Lower bounds from smaller clusters, for charges (+2, +1, −1, −1) of masses (1, 1, 1, 1)

Four point charges move in continuous three-dimensional space, with H = Σ pᵢ²/2mᵢ + Σᵢ<ⱼ qᵢqⱼ/rᵢⱼ and ħ = 1. Particles 1 to 4 have charges +2, +1, −1, −1 and masses 1, 1, 1, 1. E is the bottom of the spectrum, at zero total momentum, with identical particles symmetric in space. Labels such as 13 name groups of particles. Bound E by splitting H.

Bounds are rounded outwards (lower ones down, upper ones up). Gaps, and percentages of them, come from the printed numbers.

If H is split into pieces, E is at least the sum of their ground energies. An attraction −g/r with kinetic energy νk²/2, where the momentum k is conjugate to the separation, has the ground energy −g²/(2ν). An isolated pair has ν = 1/mᵢ + 1/mⱼ:
attracting pairs | g | ν | energy alone
13, 14 | 2 | 2 | −1
23, 24 | 1 | 2 | −0.25

Drop the repulsions (12, 34) and divide each particle's kinetic energy equally among its attractions. Rounded down, the pairs get ν₁₃ = ν₁₄ = ν₂₃ = ν₂₄ = 1, so E ≥ −½[2 × 4/1 + 2 × 1/1] = −5.0000. Better, particle 1 gives 0.5 to 13 and 0.5 to 14; 2 gives 0.5 to 23 and 0.5 to 24; 3 gives 0.83 to 13 and 0.17 to 23; 4 gives 0.83 to 14 and 0.17 to 24. Then ν₁₃ = ν₁₄ = 1.33; ν₂₃ = ν₂₄ = 0.67, and E ≥ −½[2 × 4/1.33 + 2 × 1/0.67] ≥ −4.5001.

At zero total momentum p₁ can be eliminated, and any combination Σcₙpₙ with cⱼ − cᵢ = 1 (and c₁ = 0) is conjugate to the separation of i and j. A semidefinite program picks
k₁₃ = 0.505p₂ + p₃ + 0.312p₄, ν₁₃ = 1.72
k₁₄ = 0.505p₂ + 0.312p₃ + p₄, ν₁₄ = 1.72
k₂₃ = −0.708p₂ + 0.292p₃ − 0.114p₄, ν₂₃ = 1.118
k₂₄ = −0.708p₂ − 0.114p₃ + 0.292p₄, ν₂₄ = 1.118
To three decimals, Σνk² is 1.998p₂² + 1.997p₃² + 1.997p₄² + 1.997p₂·p₃ + 1.997p₂·p₄ + 1.998p₃·p₄, and twice the kinetic energy is 2p₂² + 2p₃² + 2p₄² + 2p₂·p₃ + 2p₂·p₄ + 2p₃·p₄. Unrounded, the latter minus the former is positive semidefinite. So E ≥ −½[2 × 4/1.72 + 2 × 1/1.118] ≥ −3.2201.

A triple can also keep part of a repulsion. Each takes a positive part of the kinetic form, which fixes its three ν (rounded here, with their shares of the isolated values; the rest of each is spent in triples that lack that pair). Its energy is at least inf (hφ)/φ for its Hamiltonian h and any φ > 0 (Barta). Here log φ is a polynomial of 255 terms in compactified distances, and Bernstein expansions verify the infimum. With optimized shares:
134: potential −1.26/r₁₃ − 1.26/r₁₄ + 1/r₃₄, with ν₁₃ = 1.193 (60%), ν₁₄ = 1.193 (60%), ν₃₄ = 0.676 (34%). Its pair 13 alone would have −0.6654, and the triple is above −0.81711.
123 (and likewise 124): potential −0.74/r₁₃ − 1/r₂₃ + 1/r₁₂, with ν₁₃ = 0.7984 (40%), ν₂₃ = 1.4433 (72%), ν₁₂ = 0.4146 (21%). Its pair 23 alone would have −0.3464, and the triple is above −0.34971.
No attraction goes to 234. So E ≥ −0.81711 − 2 × 0.34971 ≥ −1.5166.

From above, the separately calculated fragments 134 + 2 give E ≤ −1.4709, which 200 correlated Gaussians don't improve. Relative to that energy:
pieces | E ≥ | gap | seconds
pairs, equal shares | −5.0000 | 240% | –
pairs, tuned shares | −4.5001 | 206% | –
pairs, mixed momenta | −3.2201 | 119% | 0.02
triples | −1.5166 | 3.1% | 45
Thus −1.5166 ≤ E ≤ −1.4709, from the row for triples. Triples close 97% of the gap that pairs leave.

The rest is uncertified. The triples' own trial energies add up to −1.5075, so up to about 20% of their gap comes from bounding them, and the rest from the splitting. With the repulsions dropped, the best triples would give about −3.15. The last column is the loss, relative to |E|, of the best splitting without that triple and its copies.
triple | loss without it
134 | 43%
123 (×2) | 60%